Rotational levels of ¹³⁰Te¹⁹F⁺ up to J = 80

For the ³Σ⁻ state of ¹³⁰Te¹⁹F⁺, with electron spin ignored, let ρ = r/(1.848 Å) > 0 be the scaled bond length and z = 1 − 1/ρ. At rotational quantum number J, in cm⁻¹,

H_J = 0.2978(−d²/dρ² + J(J + 1)/ρ²) + V, V = 431500z² − 544000z³ − 258000z⁴ − 701000z⁵ + 16000000z⁶.

The constant B = 0.2978 belongs to the reduced mass 16.574 u. V was fitted to B3LYP/def2-TZVPP energies from 1.66 to 2.14 Å (rms error 2 cm⁻¹ about its unrounded minimum) and made to keep a single well outside that range; the rounded numbers define H_J.

Bound the lowest eigenvalue E(J) for J ≤ 80, and the rotational constant B₀ = 0.2978⟨1/ρ²⟩ of the J = 0 state. All claims are about this model, not about experiment.

Bounds, including the coefficients of linear ones, the range of B₀'s percentage change and any figure marked "at least", are rounded outwards (lower ones down, upper ones up). Gaps and percentages come from the printed numbers.

By Sturm's theorem V ≥ 328970z² for all z < 1. The right side is Kratzer's potential, 328970/ρ² − 657940/ρ + 328970. Its 1/ρ² term joins the centrifugal one, leaving a Coulomb problem at any J. With g = 328970/0.2978 = 1104667.56 and n = ½ + √(g + (J + ½)²),

E(J) ≥ 328970·(1 − g/n²).

At J = 0, n = 1051.531785 and E ≥ 312.8; at J = 80, n = 1054.609962 and E ≥ 2228.6. The curve 329000z² − 2, also under V and with its own g = 1104768.30, gives a lower bound β on the next level when n is raised by 1.

Trial functions ρ^p exp(−bρ) have rational moments. For J = 0 take p = 1201.95 and b = 1200, so that (2403.9 − k)⟨zᵏ⁺¹⟩ = (3.9 − 2k)⟨zᵏ⟩ + k⟨zᵏ⁻¹⟩ and ⟨z⟩ = 0.00162, ⟨z²⟩ = 0.000417447, ⟨z³⟩ = 1.33×10⁻⁶, ⟨z⁴⟩ = 5.20×10⁻⁷, ⟨z⁵⟩ = 1.33×10⁻⁹ and ⟨z⁶⟩ = 1.08×10⁻⁹. The kinetic energy is 0.2978·1200²/2402.9 = 178.464 and ⟨V⟩ = 180.128 − 0.725 − 0.134 − 0.001 + 0.017. The sum ε, rounded up below, is an upper bound, and with the variance σ² Temple's lower bound is ε − σ²/(β − ε).

J | Kratzer's bound | p | b | ε | σ² | β | Temple's bound
0 | 312.8 | 1201.95 | 1200 | 357.75 | 130 | 935.1 | 357.52
20 | 437.6 | 1202.3 | 1200 | 482.44 | 129 | 1059.5 | 482.21
40 | 799.8 | 1200.3 | 1197 | 844.21 | 129 | 1420.6 | 843.98
60 | 1397.6 | 1198 | 1193 | 1441.86 | 129 | 2016.8 | 1441.63
80 | 2228.6 | 1194.3 | 1187 | 2273.39 | 130 | 2845.4 | 2273.15

At J = 80 the gap between the bounds, relative to the rotational energy 1916, is 2.3% with Kratzer's curve (200 ms) and 0.013% with Temple's (60 ms, given β). Mixing in the powers ρ^(p−2) to ρ^(p+2) gives [2273.32559, 2273.32570], or 5.7×10⁻⁶% (3 ms, given β, p and b), and with ρ^(p−4) to ρ^(p+4) the gap is 5.2×10⁻⁸% (7 ms). Those nine functions give 357.689144 ≤ E(0) ≤ 357.689145, 482.375518 ≤ E(20) ≤ 482.375519, 844.147631 ≤ E(40) ≤ 844.147632, 1441.798329 ≤ E(60) ≤ 1441.798330 and 2273.325682 ≤ E(80) ≤ 2273.325683.

H_J is linear in λ = J(J + 1), so E is a minimum of linear functions and concave in λ. It lies above the chord from λ = 0 to 6480, and below the line given by the J = 0 trial function, whose ⟨1/ρ²⟩ is 2400²/(2403.9·2402.9). For all 81 values of J at once,

357.689 + 0.295622λ ≤ E(J) ≤ 357.75 + 0.296959λ.

At J = 40 (λ = 1640) this reads 842.50908 ≤ E ≤ 844.76276. The chord loses 1.6 there, against 44 for Kratzer's curve.

B₀ is the slope at λ = 0, so it lies between the slopes of the chords on either side. The operator is just as well defined for the unphysical λ = ±¼. Thirteen functions give E ≥ 357.614904615 at λ = −¼, E ≤ 357.689144329 at 0 and E ≥ 357.763384016 at ¼, so 0.29695874 ≤ B₀ ≤ 0.29695886. Zero-point motion thus changes the rotational constant of ¹³⁰Te¹⁹F⁺ by −0.2825% to −0.2824%. Dunham's first-order estimate, with ω = 2√(0.2978·431500) and a₁ = −544000/431500 − 2, is B + 3B²(1 + a₁)/ω = 0.29696105, too high by at least 2.1×10⁻⁶.

Concavity also makes the rigid rotor E(0) + B₀λ an upper bound. Its certified excess, beside the usual centrifugal estimate (0.2978²/431500)λ², is:

J | excess | estimate
20 | [0.036295, 0.036349] | 0.0362549
40 | [0.55384, 0.55405] | 0.55279
60 | [2.75980, 2.76025] | 2.75316
80 | [8.65609, 8.65688] | 8.6302

At J = 80 the estimate is too low by at least 0.025.

Gaps and ratios use the printed bounds unless stated. Intermediate decimals and uncertified values are each rounded from full precision.